# Selected configuration interaction with a rigorous bound on everything left out: 7 electrons in 5 orbitals of HOO···H···OOH with H1 1.01 Å from O2 and 1.67 Å from O5

The reacting complex HOO···H···OOH, with H1 1.01 Å from O2 and 1.67 Å from O5, in a straight line. It lies in the xy plane. We keep 7 electrons in 5 localized ROHF/6-31G orbitals of the doublet, and freeze the other 28. Filled in the mean field: 1 = σ(H1–O2), 2 = p(O5), 3 = pz(O2). Half filled: 4 = pz(O5). Empty: 5 = σ*(H1–O2). The exchange integrals (pq|pq) listed below are rounded up, to keep the repulsion positive.

H = Σ h_pq E_pq + ½ Σ (pq|rs) (E_pq E_rs − δ_qr E_ps), where E_pq = a†_p↑ a_q↑ + a†_p↓ a_q↓. It is defined by these rounded integrals, in units of 10 millihartree, with h_pq = h_qp and (pq|rs) = (qp|rs) = (rs|pq). Any others are zero.
h11 = −386, h22 = −305, h33 = −316, h44 = −291, h55 = −264, h12 = 2, h15 = 26, h25 = 1
(11|11) = 85, (11|22) = 26, (11|33) = 67, (11|44) = 24, (11|55) = 70, (22|22) = 80, (22|33) = 20, (22|44) = 71, (22|55) = 33, (33|33) = 79, (33|44) = 19, (33|55) = 54, (44|44) = 78, (44|55) = 30, (55|55) = 68
(12|12) = 1, (13|13) = 7, (15|15) = 18, (24|24) = 4, (25|25) = 3, (34|34) = 1, (35|35) = 3, (45|45) = 1
(11|15) = −10, (11|25) = −5, (11|34) = −1, (22|12) = 1, (22|15) = 5, (22|25) = 9, (22|34) = 1, (33|12) = 1, (33|15) = −17, (33|25) = −4, (33|34) = −1, (44|12) = 1, (44|15) = 4, (44|25) = 8, (44|34) = 1, (55|12) = −1, (55|25) = −5
(12|15) = −2, (13|35) = −3, (24|45) = 1

Proved bounds are rounded outwards, and the gaps between them come from the printed numbers. Means, estimates and other approximate numbers below are rounded one at a time, so a list of them can miss its exact total in the last digit, and one that shows as zero may just be small.

Let E be the lowest energy of 7 electrons with total spin 1/2. Diagonalizing H among a few configurations gives an upper bound, and second-order perturbation theory estimates what the others add. The aim is to turn that estimate into a lower bound, without using any matrix element between two of the others. Write n1 = E_11, T12 = E_12 + E_21 and so on.

## A cheap bound that depends only on the occupations

Let δn = n − (2, 2, 2, 1, 0), and let X_pq be δn_p for p = q and T_pq for p < q. Let W = ½ Σ (pq|rs) X_pq X_rs, summed over p ≤ q and r ≤ s. Then H − W is a one-electron operator, which is h plus the mean field's Hartree potential, less its Hartree energy and the self-interaction ½ Σ (pr|rq) E_pq:
H − W = −1429 − 61.5 δn1 − 26 δn2 − 10 δn3 − 27 δn4 + 33.5 δn5 + 6.5 T12 − 7.5 T15 + 7.5 T25 − T34
Completing the square on each T in W leaves a screened repulsion between the δn alone. Rounded, with its diagonal lowered until an exact Cholesky factorization shows that W − W′ is a sum of squares, it is
W′ = 33.5 δn1² + 23 δn2² + 27 δn3² + 25 δn4² + 28 δn5² + 47 δn1 δn2 + 49 δn1 δn3 + 43 δn1 δn4 + 60 δn1 δn5 + 40 δn2 δn3 + 42 δn2 δn4 + 50 δn2 δn5 + 36 δn3 δn4 + 46 δn3 δn5 + 45 δn4 δn5
Squaring a_p ± a_q and its adjoint shows that ±T_pq is at most n_p + n_q, at most 4 − n_p − n_q, and so at most 2. Bound each T in H − W by the first of these if the mean field puts fewer than two electrons in p and q, by the second if it puts more, and otherwise by 2. Then H ≥ M, where
M = −1460 − 55 δn1 − 19.5 δn2 − 9 δn3 − 26 δn4 + 33.5 δn5 + W′

From here on, write the occupations in a row, and measure energies from that of the mean-field determinant 22210, which is −1402. M is −58 there, so it is a poor bound by itself. But it is positive for most occupations, and only eight of the 30 ways to occupy the orbitals with this spin have M ≤ 0:
22210: −58, 22120: −59, 22111: −6.5, 21220: −58.5, 21211: −4, 21121: −8, 20221: −5.5, 12220: −13.5

## Completing the square on the coupling

Let P project on some chosen occupations, with all their spin couplings, and Q on the rest. Take an energy L below the M of all the rest, and let D = Q (M − L) Q and C = Q H P. Then
H − L = (D + C)† D⁻¹ (D + C) + Q (H − M) Q + [P (H − L) P − C† D⁻¹ C].
The first two terms are nonnegative, so E ≥ L whenever the small matrix in brackets is. That matrix is second-order perturbation theory, with M in its denominators in place of the true energies. In each round below, the matrix in brackets was checked to be positive in exact arithmetic, and the upper bound, which is the lowest eigenvalue of PHP rounded up, was checked too. We stop if the two bounds differ by less than 1 millihartree plus 12% of the upper bound's size. Start with P as the occupations just listed.

## Round 1

P has eleven states. The upper bound is −0.06, and the highest L that works is −2.98. The lowest eigenvector x of the matrix in brackets has its main weights of about 1.00 on 22210.
For the main occupations outside P, the table shows the length v of the part of Hx that has them, the mean energy H̄ of that part, and how much it lowers the energy of x in perturbation theory and in the bound. The table has up to ten of them, those for which its last column is largest.

| occupations | v | H̄ | M | v²/(H̄ − L) | v²/(M − L) |
| --- | --- | --- | --- | --- | --- |
| 22102 | 0.00 | 153.0 | 62 | 0.00 | 0.00 |
| 22012 | 3.00 | 151.0 | 63 | 0.06 | 0.14 |
| 20212 | 3.52 | 263.0 | 52 | 0.05 | 0.23 |
| 20122 | 0.00 | 162.0 | 45 | 0.00 | 0.00 |
| 12211 | 1.27 | 120.3 | 32 | 0.01 | 0.05 |
| 12121 | 0.02 | 180.3 | 36 | 0.00 | 0.00 |
| 11212 | 0.19 | 182.6 | 79 | 0.00 | 0.00 |
| 11122 | 0.01 | 179.2 | 80 | 0.00 | 0.00 |
| 02212 | 17.91 | 218.0 | 125 | 1.45 | 2.51 |
| 02122 | 0.01 | 294.0 | 134 | 0.00 | 0.00 |

Summed over everything outside P, with unrounded values, the energy of x is lowered by about 1.57 in perturbation theory and by 2.91 in the bound.
In the table, the difference is largest for 02212, so move that into P.

## Round 2

P has twelve states. The upper bound is −1.53, and the highest L that works is −2.00. The lowest eigenvector x of the matrix in brackets has its main weights of about 0.99 on 22210.

| occupations | v | H̄ | M | v²/(H̄ − L) | v²/(M − L) |
| --- | --- | --- | --- | --- | --- |
| 22102 | 0.00 | 153.0 | 62 | 0.00 | 0.00 |
| 22012 | 2.40 | 151.0 | 63 | 0.04 | 0.09 |
| 20212 | 3.43 | 263.0 | 52 | 0.04 | 0.22 |
| 20122 | 0.00 | 162.0 | 45 | 0.00 | 0.00 |
| 12211 | 2.33 | 120.4 | 32 | 0.04 | 0.16 |
| 12121 | 0.02 | 180.2 | 36 | 0.00 | 0.00 |
| 11212 | 0.65 | 184.1 | 79 | 0.00 | 0.01 |
| 11122 | 0.01 | 181.3 | 80 | 0.00 | 0.00 |
| 02122 | 0.18 | 294.0 | 134 | 0.00 | 0.00 |

Summed over everything outside P, with unrounded values, the energy of x is lowered by about 0.13 in perturbation theory and by 0.47 in the bound.
In the table, the difference is largest for 22012, 20212 and 12211, so move those into P.

## Round 3

P has 16 states. The upper bound is −1.65, and the highest L that works is −1.67. The lowest eigenvector x of the matrix in brackets has its main weights of about 0.99 on 22210.

Summed over everything outside P, with unrounded values, the energy of x is lowered by about 0.00 in perturbation theory and by 0.01 in the bound.
The two bounds are now close, so stop here.

## Result

So −1403.67 ≤ E ≤ −1403.65 is proved for this Hamiltonian. The window is 0.02 wide (about 0.20 millihartree), against the 1.65 by which the upper bound lies below the mean-field determinant. Diagonalizing in floating point gives E ≈ −1403.66, which isn't part of the proof.

# The same method for 6 electrons in 5 orbitals of disulfane with its S1–S2–H4 angle at 80°

Disulfane (H₂S₂, SMILES SS, with its heavy atoms numbered from the left), with its S1–S2–H4 angle set to 80°. Bond lengths in Å: S1–S2 2.05; S2–H4 1.34. We keep 6 electrons in 5 localized RHF/6-31G* orbitals, and freeze the other 28. Filled in the mean field: 1 = σ(S2–H4), 2 = σ(S1–S2), 3 = p(S2). Empty: 4 = σ*(S1–S2), 5 = σ*(S2–H4). The exchange integrals (pq|pq) listed below are rounded up, to keep the repulsion positive.

H = Σ h_pq E_pq + ½ Σ (pq|rs) (E_pq E_rs − δ_qr E_ps), where E_pq = a†_p↑ a_q↑ + a†_p↓ a_q↓. It is defined by these rounded integrals, in units of 5 millihartree, with h_pq = h_qp and (pq|rs) = (qp|rs) = (rs|pq). Any others are zero.
h11 = −563, h22 = −539, h33 = −472, h44 = −387, h55 = −404, h12 = −36, h13 = 1, h14 = 13, h15 = −32, h24 = 55, h25 = −13, h34 = −1, h45 = 1
(11|11) = 126, (11|22) = 71, (11|33) = 79, (11|44) = 66, (11|55) = 109, (22|22) = 112, (22|33) = 75, (22|44) = 89, (22|55) = 68, (33|33) = 93, (33|44) = 69, (33|55) = 76, (44|44) = 81, (44|55) = 63, (55|55) = 105
(12|12) = 3, (13|13) = 6, (14|14) = 3, (15|15) = 27, (23|23) = 5, (24|24) = 21, (25|25) = 3, (34|34) = 4, (35|35) = 4, (45|45) = 3
(11|12) = 4, (11|14) = −4, (11|15) = −9, (11|24) = −14, (11|25) = 3, (11|45) = −2, (22|12) = 5, (22|14) = −4, (22|15) = 9, (22|25) = 4, (22|45) = −2, (33|12) = 2, (33|14) = −1, (33|15) = 14, (33|24) = −17, (33|25) = 1, (44|12) = 2, (44|14) = −2, (44|15) = 10, (44|25) = 2, (44|45) = −1, (55|12) = 2, (55|14) = −2, (55|15) = −12, (55|24) = −14, (55|25) = 2, (55|45) = −1
(12|14) = −2, (12|25) = 2, (12|45) = −2, (13|23) = 1, (13|34) = −1, (13|35) = 4, (14|25) = −2, (14|45) = 2, (15|24) = −6, (15|25) = −1, (15|45) = 1, (23|34) = −3, (23|35) = 1, (25|45) = −2, (34|35) = −1

Let E be the lowest energy of 6 electrons with total spin 0.

## A cheap bound that depends only on the occupations

Let δn = n − (2, 2, 2, 0, 0), and let X_pq be δn_p for p = q and T_pq for p < q. Let W = ½ Σ (pq|rs) X_pq X_rs, summed over p ≤ q and r ≤ s. Then H − W is a one-electron operator, which is h plus the mean field's Hartree potential, less its Hartree energy and the self-interaction ½ Σ (pr|rq) E_pq:
H − W = −2007 − 93.5 δn1 − 95 δn2 − 34 δn3 + 5 δn4 + 31 δn5 − 18.5 T12 + T13 − 2 T14 + 2.5 T15 − 3.5 T24 − 0.5 T25 − T34 − 5.5 T45
Completing the square on each T in W leaves a screened repulsion between the δn alone. Rounded, with its diagonal lowered until an exact Cholesky factorization shows that W − W′ is a sum of squares, it is
W′ = 49.5 δn1² + 48 δn2² + 36 δn3² + 36.5 δn4² + 40.5 δn5² + 67 δn1 δn2 + 69 δn1 δn3 + 68 δn1 δn4 + 87 δn1 δn5 + 67 δn2 δn3 + 81 δn2 δn4 + 69 δn2 δn5 + 64 δn3 δn4 + 68 δn3 δn5 + 67 δn4 δn5
Squaring a_p ± a_q and its adjoint shows that ±T_pq is at most n_p + n_q, at most 4 − n_p − n_q, and so at most 2. Bound each T in H − W by the first of these if the mean field puts fewer than two electrons in p and q, by the second if it puts more, and otherwise by 2. Then H ≥ M, where
M = −2026 − 74 δn1 − 76.5 δn2 − 33 δn3 − 0.5 δn4 + 25.5 δn5 + W′

From here on, write the occupations in a row, and measure energies from that of the mean-field determinant 22200, which is −1945. M is −81 there, so it is a poor bound by itself. But it is positive for most occupations, and only four of the 45 ways to occupy the orbitals with this spin have M ≤ 0:
22200: −81, 22110: −40, 22101: −14, 21210: −1.5

## Completing the square on the coupling

In each round below, the matrix in brackets was checked to be positive in exact arithmetic, and the upper bound, which is the lowest eigenvalue of PHP rounded up, was checked too. Start with P as the occupations just listed.

## Round 1

P has four states. The upper bound is −0.09, and the highest L that works is −11.94. The lowest eigenvector x of the matrix in brackets has its main weights of about 1.00 on 22200.

| occupations | v | H̄ | M | v²/(H̄ − L) | v²/(M − L) |
| --- | --- | --- | --- | --- | --- |
| 22020 | 4.10 | 136.0 | 18 | 0.11 | 0.56 |
| 22011 | 1.45 | 142.0 | 34 | 0.01 | 0.05 |
| 22002 | 4.00 | 202.0 | 70 | 0.07 | 0.20 |
| 21201 | 2.95 | 149.0 | 40.5 | 0.05 | 0.17 |
| 20220 | 20.90 | 231.0 | 85 | 1.80 | 4.51 |
| 20202 | 2.91 | 373.0 | 201 | 0.02 | 0.04 |
| 12201 | 1.72 | 159.0 | 21.5 | 0.02 | 0.09 |
| 11211 | 10.58 | 279.0 | 98 | 0.38 | 1.02 |
| 02220 | 3.08 | 307.0 | 138 | 0.03 | 0.06 |
| 02202 | 26.98 | 277.0 | 130 | 2.52 | 5.13 |

Summed over everything outside P, with unrounded values, the energy of x is lowered by about 5.04 in perturbation theory and by 11.85 in the bound.
In the table, the difference is largest for 20220, 11211 and 02202, so move those into P.

## Round 2

P has eight states. The upper bound is −4.84, and the highest L that works is −6.29. The lowest eigenvector x of the matrix in brackets has its main weights of about 0.98 on 22200.

| occupations | v | H̄ | M | v²/(H̄ − L) | v²/(M − L) |
| --- | --- | --- | --- | --- | --- |
| 22020 | 3.62 | 136.0 | 18 | 0.09 | 0.54 |
| 22011 | 1.39 | 142.0 | 34 | 0.01 | 0.05 |
| 22002 | 3.38 | 202.0 | 70 | 0.05 | 0.15 |
| 21201 | 2.88 | 149.0 | 40.5 | 0.05 | 0.18 |
| 20202 | 2.43 | 373.0 | 201 | 0.02 | 0.03 |
| 12201 | 1.29 | 159.0 | 21.5 | 0.01 | 0.06 |
| 11220 | 3.27 | 224.0 | 81 | 0.05 | 0.12 |
| 11202 | 4.65 | 280.0 | 135 | 0.08 | 0.15 |
| 02220 | 2.63 | 307.0 | 138 | 0.02 | 0.05 |
| 00222 | 4.85 | 508.0 | 284 | 0.05 | 0.08 |

Summed over everything outside P, with unrounded values, the energy of x is lowered by about 0.46 in perturbation theory and by 1.48 in the bound.
In the table, the difference is largest for 22020, 22002 and 21201, so move those into P.

## Round 3

P has eleven states. The upper bound is −5.04, and the highest L that works is −5.60. The lowest eigenvector x of the matrix in brackets has its main weights of about 0.98 on 22200.

Summed over everything outside P, with unrounded values, the energy of x is lowered by about 0.26 in perturbation theory and by 0.58 in the bound.
The two bounds are now close, so stop here.

## Result

So −1950.60 ≤ E ≤ −1950.04 is proved for this Hamiltonian. The window is 0.56 wide (about 2.8 millihartree), against the 5.04 by which the upper bound lies below the mean-field determinant. Diagonalizing in floating point gives E ≈ −1950.30, which isn't part of the proof.

# The same method for 6 electrons in 5 orbitals of disulfane with its S1–S2–H4 angle at 120°

Disulfane (H₂S₂, SMILES SS, with its heavy atoms numbered from the left), with its S1–S2–H4 angle set to 120°. Bond lengths in Å: S1–S2 2.04; S2–H4 1.34. We keep 6 electrons in 5 localized RHF/6-31G* orbitals, and freeze the other 28. Filled in the mean field: 1 = σ(S2–H4), 2 = σ(S1–S2), 3 = p(S2). Empty: 4 = σ*(S1–S2), 5 = σ*(S2–H4). The exchange integrals (pq|pq) listed below are rounded up, to keep the repulsion positive.

H = Σ h_pq E_pq + ½ Σ (pq|rs) (E_pq E_rs − δ_qr E_ps), where E_pq = a†_p↑ a_q↑ + a†_p↓ a_q↓. It is defined by these rounded integrals, in units of 5 millihartree, with h_pq = h_qp and (pq|rs) = (qp|rs) = (rs|pq). Any others are zero.
h11 = −554, h22 = −531, h33 = −471, h44 = −382, h55 = −393, h12 = −21, h13 = 1, h14 = 8, h15 = −42, h24 = 63, h25 = −8, h34 = −1, h45 = 10
(11|11) = 126, (11|22) = 65, (11|33) = 79, (11|44) = 63, (11|55) = 109, (22|22) = 113, (22|33) = 75, (22|44) = 90, (22|55) = 65, (33|33) = 93, (33|44) = 69, (33|55) = 75, (44|44) = 82, (44|55) = 62, (55|55) = 106
(12|12) = 3, (13|13) = 6, (14|14) = 4, (15|15) = 27, (23|23) = 5, (24|24) = 21, (25|25) = 3, (34|34) = 4, (35|35) = 4, (45|45) = 3
(11|12) = 1, (11|14) = 1, (11|15) = −7, (11|24) = −17, (11|25) = 6, (11|45) = −1, (22|12) = 3, (22|14) = −5, (22|15) = 13, (22|24) = −1, (22|25) = −1, (22|45) = −1, (33|12) = 2, (33|14) = −1, (33|15) = 14, (33|24) = −17, (33|45) = 2, (44|12) = 1, (44|14) = −2, (44|15) = 11, (44|25) = −1, (55|14) = 1, (55|15) = −11, (55|24) = −15, (55|25) = 4
(12|14) = −2, (12|15) = 3, (12|24) = −2, (12|25) = 2, (12|45) = −2, (13|23) = 2, (13|34) = −1, (13|35) = 4, (14|15) = −2, (14|25) = −2, (14|45) = 2, (15|24) = −5, (15|25) = −2, (15|45) = 1, (23|34) = −3, (23|35) = 1, (24|25) = −1, (24|45) = −1, (25|45) = −2, (34|35) = −1

Let E be the lowest energy of 6 electrons with total spin 0.

## A cheap bound that depends only on the occupations

Let δn = n − (2, 2, 2, 0, 0), and let X_pq be δn_p for p = q and T_pq for p < q. Let W = ½ Σ (pq|rs) X_pq X_rs, summed over p ≤ q and r ≤ s. Then H − W is a one-electron operator, which is h plus the mean field's Hartree potential, less its Hartree energy and the self-interaction ½ Σ (pr|rq) E_pq:
H − W = −1995 − 97 δn1 − 97.5 δn2 − 33 δn3 + 5 δn4 + 33.5 δn5 − 11 T12 + T13 − 0.5 T14 + 3 T15 − 3 T24 − T25 − T34 + 12 T45
Completing the square on each T in W leaves a screened repulsion between the δn alone. Rounded, with its diagonal lowered until an exact Cholesky factorization shows that W − W′ is a sum of squares, it is
W′ = 42.5 δn1² + 47.5 δn2² + 36.5 δn3² + 37.5 δn4² + 40 δn5² + 80 δn1 δn2 + 68 δn1 δn3 + 69 δn1 δn4 + 81 δn1 δn5 + 70 δn2 δn3 + 83 δn2 δn4 + 76 δn2 δn5 + 65 δn3 δn4 + 68 δn3 δn5 + 69 δn4 δn5
Squaring a_p ± a_q and its adjoint shows that ±T_pq is at most n_p + n_q, at most 4 − n_p − n_q, and so at most 2. Bound each T in H − W by the first of these if the mean field puts fewer than two electrons in p and q, by the second if it puts more, and otherwise by 2. Then H ≥ M, where
M = −2012 − 85 δn1 − 86.5 δn2 − 32 δn3 − 7 δn4 + 21.5 δn5 + W′

From here on, write the occupations in a row, and measure energies from that of the mean-field determinant 22200, which is −1932. M is −80 there, so it is a poor bound by itself. But it is positive for most occupations, and only three of the 45 ways to occupy the orbitals with this spin have M ≤ 0:
22200: −80, 22110: −46, 22101: −18

## Completing the square on the coupling

In each round below, the matrix in brackets was checked to be positive in exact arithmetic, and the upper bound, which is the lowest eigenvalue of PHP rounded up, was checked too. Start with P as the occupations just listed.

## Round 1

P has three states. The upper bound is −0.03, and the highest L that works is −11.66. The lowest eigenvector x of the matrix in brackets has its main weights of about 1.00 on 22200.

| occupations | v | H̄ | M | v²/(H̄ − L) | v²/(M − L) |
| --- | --- | --- | --- | --- | --- |
| 22020 | 3.97 | 135.0 | 6 | 0.11 | 0.89 |
| 22011 | 1.41 | 144.0 | 25 | 0.01 | 0.05 |
| 22002 | 4.00 | 211.0 | 61 | 0.07 | 0.22 |
| 21210 | 1.41 | 131.0 | 1.5 | 0.01 | 0.15 |
| 20220 | 21.00 | 235.0 | 87 | 1.79 | 4.47 |
| 12201 | 1.41 | 165.0 | 28 | 0.01 | 0.05 |
| 11211 | 8.72 | 281.8 | 113.5 | 0.26 | 0.61 |
| 02220 | 4.00 | 328.0 | 120 | 0.05 | 0.12 |
| 02211 | 2.83 | 280.0 | 121 | 0.03 | 0.06 |
| 02202 | 26.99 | 290.0 | 139 | 2.41 | 4.84 |

Summed over everything outside P, with unrounded values, the energy of x is lowered by about 4.82 in perturbation theory and by 11.62 in the bound.
In the table, the difference is largest for 22020, 20220 and 02202, so move those into P.

## Round 2

P has six states. The upper bound is −4.44, and the highest L that works is −6.18. The lowest eigenvector x of the matrix in brackets has its main weights of about 0.98 on 22200.

| occupations | v | H̄ | M | v²/(H̄ − L) | v²/(M − L) |
| --- | --- | --- | --- | --- | --- |
| 22011 | 1.85 | 144.0 | 25 | 0.02 | 0.11 |
| 22002 | 3.30 | 211.0 | 61 | 0.05 | 0.16 |
| 21210 | 1.55 | 131.0 | 1.5 | 0.02 | 0.31 |
| 20211 | 3.31 | 288.0 | 126 | 0.04 | 0.08 |
| 11220 | 2.13 | 230.0 | 93.5 | 0.02 | 0.05 |
| 11211 | 7.63 | 271.2 | 113.5 | 0.21 | 0.49 |
| 11202 | 4.64 | 293.0 | 150.5 | 0.07 | 0.14 |
| 02220 | 3.20 | 328.0 | 120 | 0.03 | 0.08 |
| 02211 | 4.64 | 280.0 | 121 | 0.08 | 0.17 |
| 00222 | 4.37 | 523.0 | 322 | 0.04 | 0.06 |

Summed over everything outside P, with unrounded values, the energy of x is lowered by about 0.61 in perturbation theory and by 1.76 in the bound.
In the table, the difference is largest for 22011, 22002, 21210, 11211, 11202 and 02211, so move those into P.

## Round 3

P has 13 states. The upper bound is −4.86, and the highest L that works is −5.24. The lowest eigenvector x of the matrix in brackets has its main weights of about 0.98 on 22200.

Summed over everything outside P, with unrounded values, the energy of x is lowered by about 0.16 in perturbation theory and by 0.38 in the bound.
The two bounds are now close, so stop here.

## Result

So −1937.24 ≤ E ≤ −1936.86 is proved for this Hamiltonian. The window is 0.38 wide (about 1.9 millihartree), against the 4.86 by which the upper bound lies below the mean-field determinant. Diagonalizing in floating point gives E ≈ −1937.03, which isn't part of the proof.